Charge transfer with three strictly correlated electrons on 6 sites of a face-centred cubic lattice

A finite lattice model has three electrons, at most one per site. With coordinates in units of 1/√2, the sites are A (3,1,0), B (2,2,0), C (3,0,1), D (2,1,1), E (1,1,2), F (0,1,3). The Coulomb pair energy 36/r is rounded to w = 36, 21, 18, 14, 12 at squared distances r² = 1, 3, 4, 7, 9. For 0 ≤ x ≤ 0.75 the mean occupations are ρ = A 0.15 + x, B 0.25 + x, C 0.25, D 0.4, E 0.95 − x, F 1 − x. A plan is a mixture of configurations (lists of occupied sites) with these means, and V(x) is the least mean repulsion of any plan.

The pair energies are
   B  C  D  E  F
A 36 36 36 18 12
B    21 36 21 14
C       36 21 14
D          36 18
E             36

Lower bounds. For a potential u on the sites, let c be the least of repulsion minus summed u over the 20 configurations. Averaging over a plan gives V(x) ≥ c + Σ u_i ρ_i(x), a line of slope u_A + u_B − u_E − u_F. Each u below is optimal at the stated x, and a configuration that attains c is in brackets.
1. At x = 0, u = (0, 5, 5, 24, 27, 13) has c = 66 − 40 = 26 (AEF) and Σuρ = 50.75 − 35x, so V ≥ 76.75 − 35x.
2. At x = 0.75, u = (46, 42, 31, 46, 13, 0) has c = 93 − 119 = −26 (ABC) and Σuρ = 55.9 + 75x, so V ≥ 29.9 + 75x.
3. Lines 1 and 2 cross at x ≈ 0.43, where u = (12, 14, 0, 19, 19, 5) has c = 75 − 45 = 30 (ABE) and Σuρ = 35.95 + 2x, so V ≥ 65.95 + 2x.
4. Lines 1 and 3 cross at x ≈ 0.29, where u = (5, 7, 0, 29, 29, 5) has c = 90 − 63 = 27 (ADE) and Σuρ = 46.65 − 22x, so V ≥ 73.65 − 22x.
5. Lines 2 and 3 cross at x ≈ 0.49, where u = (37, 39, 25, 44, 14, 0) has c = 75 − 90 = −15 (ABE) and Σuρ = 52.45 + 62x, so V ≥ 37.45 + 62x.
6. Lines 1 and 4 cross at x ≈ 0.24, where u = (0, 2, 2, 24, 24, 7) has c = 66 − 31 = 35 (ADF) and Σuρ = 40.4 − 29x, so V ≥ 75.4 − 29x.
7. Lines 3 and 4 cross at x ≈ 0.32, where u = (12, 14, 0, 29, 29, 5) has c = 75 − 55 = 20 (ABE) and Σuρ = 49.45 − 8x, so V ≥ 69.45 − 8x.
8. Lines 2 and 5 cross at x ≈ 0.58, where u = (38, 40, 25, 44, 13, 0) has c = 75 − 91 = −16 (ABE) and Σuρ = 51.9 + 65x, so V ≥ 35.9 + 65x.

Upper bounds. At both ends, and wherever the highest line changes, a plan attains it:
x = 0: 0.35 DEF + 0.25 BEF + 0.2 CEF + 0.15 AEF + 0.05 CDF costs 0.35·90 + 0.25·71 + 0.2·71 + 0.15·66 + 0.05·68 = 76.75.
Lines 1 and 6, x = 1.35/6 = 0.225: 0.375 AEF + 0.25 BDF + 0.225 BCE + 0.125 DEF + 0.025 CDF costs 0.375·66 + 0.25·68 + 0.225·63 + 0.125·90 + 0.025·68 = 68.875.
Lines 6 and 4, x = 1.75/7 = 0.25: 0.35 AEF + 0.25 BCE + 0.25 BDF + 0.1 DEF + 0.05 ADF costs 0.35·66 + 0.25·63 + 0.25·68 + 0.1·90 + 0.05·66 = 68.15.
Lines 4 and 7, x = 4.2/14 = 0.3: 0.35 AEF + 0.3 BDF + 0.25 BCE + 0.05 ADE + 0.05 ADF costs 0.35·66 + 0.3·68 + 0.25·63 + 0.05·90 + 0.05·66 = 67.05.
Lines 7 and 3, x = 3.5/10 = 0.35: 0.25 AEF + 0.25 BCE + 0.25 BDF + 0.15 ADF + 0.1 ABE costs 0.25·66 + 0.25·63 + 0.25·68 + 0.15·66 + 0.1·75 = 66.65.
Lines 3 and 5, x = 28.5/60 = 0.475: 0.35 ABE + 0.275 ADF + 0.125 BCE + 0.125 BCF + 0.125 BDF costs 0.35·75 + 0.275·66 + 0.125·63 + 0.125·49 + 0.125·68 = 66.9.
Lines 5 and 8, x = 1.55/3 = 31/60: 13/30 ABE + 7/30 ADF + 1/6 BCF + 1/12 BCD + 1/12 BDF costs (13/30)·75 + (7/30)·66 + (1/6)·49 + (1/12)·93 + (1/12)·68 = 4169/60.
Lines 8 and 2, x = 6/10 = 0.6: 0.35 ABE + 0.25 ABF + 0.25 BCD + 0.15 ADF costs 0.35·75 + 0.25·62 + 0.25·93 + 0.15·66 = 74.9.
x = 0.75: 0.3 ABD + 0.25 ABF + 0.2 ABE + 0.15 ABC + 0.1 BCD costs 0.3·108 + 0.25·62 + 0.2·75 + 0.15·93 + 0.1·93 = 86.15.
Mixing neighbouring plans attains it in between, so V is exact throughout. Its greatest sag below its end-to-end chord is 15.8, and relative to that the largest gap was 31% with 2 lines, 7.2% with 3 or 4, 1.8% with 5 or 6 and 1.2% with 7.

At a kink two potentials are optimal, so their difference stops a combination of counts n from fluctuating:
x | slope | in every optimal plan
0.225 | −35 → −29 | n(AD) − n(F) = 0
0.25 | −29 → −22 | n(CF) = 1
0.3 | −22 → −8 | n(AB) = 1
0.35 | −8 → 2 | n(DE) = 1
0.475 | 2 → 62 | n(EF) = 1
31/60 | 62 → 65 | n(AB) − n(E) = 1
0.6 | 65 → 75 | 4n(A) + 3n(C) + n(BD) = 5, and also n(AC) = 1
For any bias b between 2 and 62, V(x) − bx is least at x = 0.475.